Effective mass along ∇y from the ground state's density, in a base-centred orthorhombic lattice with space group Cmc2₁

In the infinite continuum, H = −∇² + (∇²√ρ)/√ρ has ground state √ρ, where

ρ = 1 − 0.15 C₁ − 0.4 C₂ − 0.2 C₃
C₁ = cos x cos y
C₂ = cos x sin y sin z
C₃ = sin 2z

The coordinates are the phases of the reciprocal basis vectors, in which ∇² = ∂x² + 1.5∂y² + 2∂z². For small k along ∇y the lowest band is φ|k|². Bound φ = m/m*, which is also a mean-field condensate's superfluid fraction at this density.

Bounds are rounded outwards (lower ones down, upper ones up). Percentages come from the printed numbers.

For periodic u, the state √ρ exp(iκ(y + u)) has energy κ²J, where J = ⟨ρ|∇(y + u)|²⟩ is a mean over the cell. The best u is exact to order κ², so φ = min J/1.5. Subdividing the cell proves 0.44 ≤ ρ ≤ 1.56, so φ ≥ 0.44. By Cauchy–Schwarz, any conserved current also gives a lower bound. A uniform one gives φ ≥ 1/⟨1/ρ⟩ ≥ 0.94, and straight streamlines (Leggett) the mean of each line's harmonic mean, φ ≥ 0.97. At fixed y, ρ averages to 1, so no u(y) improves on φ ≤ 1.

Any u has a residual r = ∇·ρ∇(y + u), and correcting it would lower J by exactly ⟨r (−∇·ρ∇)⁻¹ r⟩. Replacing ρ there by its extremes puts the minimum between J − R/0.44 and J − R/1.56, where R = ⟨r (−∇²)⁻¹ r⟩. These 13 waves are needed, with −∇²f = tf:

wave | t | mean square
f₁ = cos x sin y | 2.5 | 1/4
f₂ = cos x cos y sin z | 4.5 | 1/8
f₃ = sin z | 2 | 1/2
f₄ = cos x cos y cos z | 4.5 | 1/8
f₅ = cos 2x sin z | 6 | 1/4
f₆ = sin 2y | 6 | 1/2
f₇ = cos 2y sin z | 8 | 1/4
f₈ = cos 2x sin 2y | 10 | 1/4
f₉ = cos x sin y sin 2z | 10.5 | 1/8
f₁₀ = cos 2x cos 2y sin z | 12 | 1/8
f₁₁ = sin 2y cos 2z | 14 | 1/4
f₁₂ = cos 2x sin 2y cos 2z | 18 | 1/8
f₁₃ = cos x cos y cos 3z | 20.5 | 1/8

∇y·∇C₁ = −1.5 f₁, ∇y·∇C₂ = 1.5 f₂ and ∇y·∇C₃ = 0. So u = 0 has r = 0.225 f₁ − 0.6 f₂ and R = 0.225²×(1/4)/2.5 + 0.6²×(1/8)/4.5 ≈ 0.01506, giving 0.977 ≤ φ ≤ 0.994. Next vary u in f₁ and f₂.

−∇·(C₁∇f₁) = (3/4) f₆ + (5/4) f₈
−∇·(C₂∇f₁) = (1/2) f₅ − (3/4) f₇ − (5/4) f₁₀
−∇·(C₃∇f₁) = (5/2) f₉
−∇·(C₁∇f₂) = (1/2) f₃ + f₅ + (5/4) f₇ + (7/4) f₁₀
−∇·(C₂∇f₂) = (3/8) f₆ + (5/8) f₈ − (7/8) f₁₁ − (9/8) f₁₂
−∇·(C₃∇f₂) = (1/4) f₄ − (17/4) f₁₃

With coefficients c₁ and c₂, J = 1.5 − 0.1125 c₁ + 0.15 c₂ + 0.625 c₁² + 0.5625 c₂². Near its minimum, u = 0.09 f₁ − 0.13 f₂ has J ≈ 1.484944 and
r = −0.015 f₂ − 0.00975 f₃ − 0.0065 f₄ − 0.0015 f₅ − 0.009375 f₆ − 0.051375 f₇ − 0.015625 f₈ + 0.045 f₉ − 0.079125 f₁₀ + 0.0455 f₁₁ + 0.0585 f₁₂ + 0.1105 f₁₃.
Then R ≈ 0.000352 (its largest parts being 23% from f₇, 21% from f₁₃ and 19% from f₁₀), so 0.98942 ≤ φ ≤ 0.98982. The best u has the symmetry of ∇y·∇ρ, and all such waves up to a cutoff give:

symmetrized waves in u | J/1.5 ≤ | φ ≥ | φ ≤ | width/(1 − φ) | time
5 with t ≤ 4.5 | 0.98995 | 0.98943 | 0.98980 | 3.6% | 1 ms
11 with t ≤ 10 | 0.98988 | 0.98950 | 0.98978 | 2.7% | 0.8 ms
29 with t ≤ 18 | 0.989765 | 0.989628 | 0.989727 | 0.96% | 5 ms
64 with t ≤ 32 | 0.9897029 | 0.9896960 | 0.9897010 | 0.049% | 1 ms
141 with t ≤ 56 | 0.98969962 | 0.98969930 | 0.98969953 | 0.0022% | 7 ms

So 1.01040767 ≤ m*/m ≤ 1.01040791. Second order in ρ − 1 gives 1 − 0.01506/1.5, which is provably too high, by about 2.5% of 1 − φ. Along ∇x, φ lies in [0.9931, 0.9932], so that direction is lighter. Along ∇z, φ lies in [0.9700, 0.9701], so that direction is heavier.

Changing the modulation gives:

ρ | second order | certified φ
1 − 0.075 C₁ − 0.2 C₂ − 0.1 C₃ | 0.9975 | [0.9974, 0.9975]
1 − 0.4 C₂ − 0.2 C₃ | 0.9933 | [0.9931, 0.9932]
1 − 0.15 C₁ − 0.2 C₃ | 0.9966 | [0.9965, 0.9966]
1 − 0.15 C₁ − 0.4 C₂ | 0.9900 | [0.9897, 0.9898]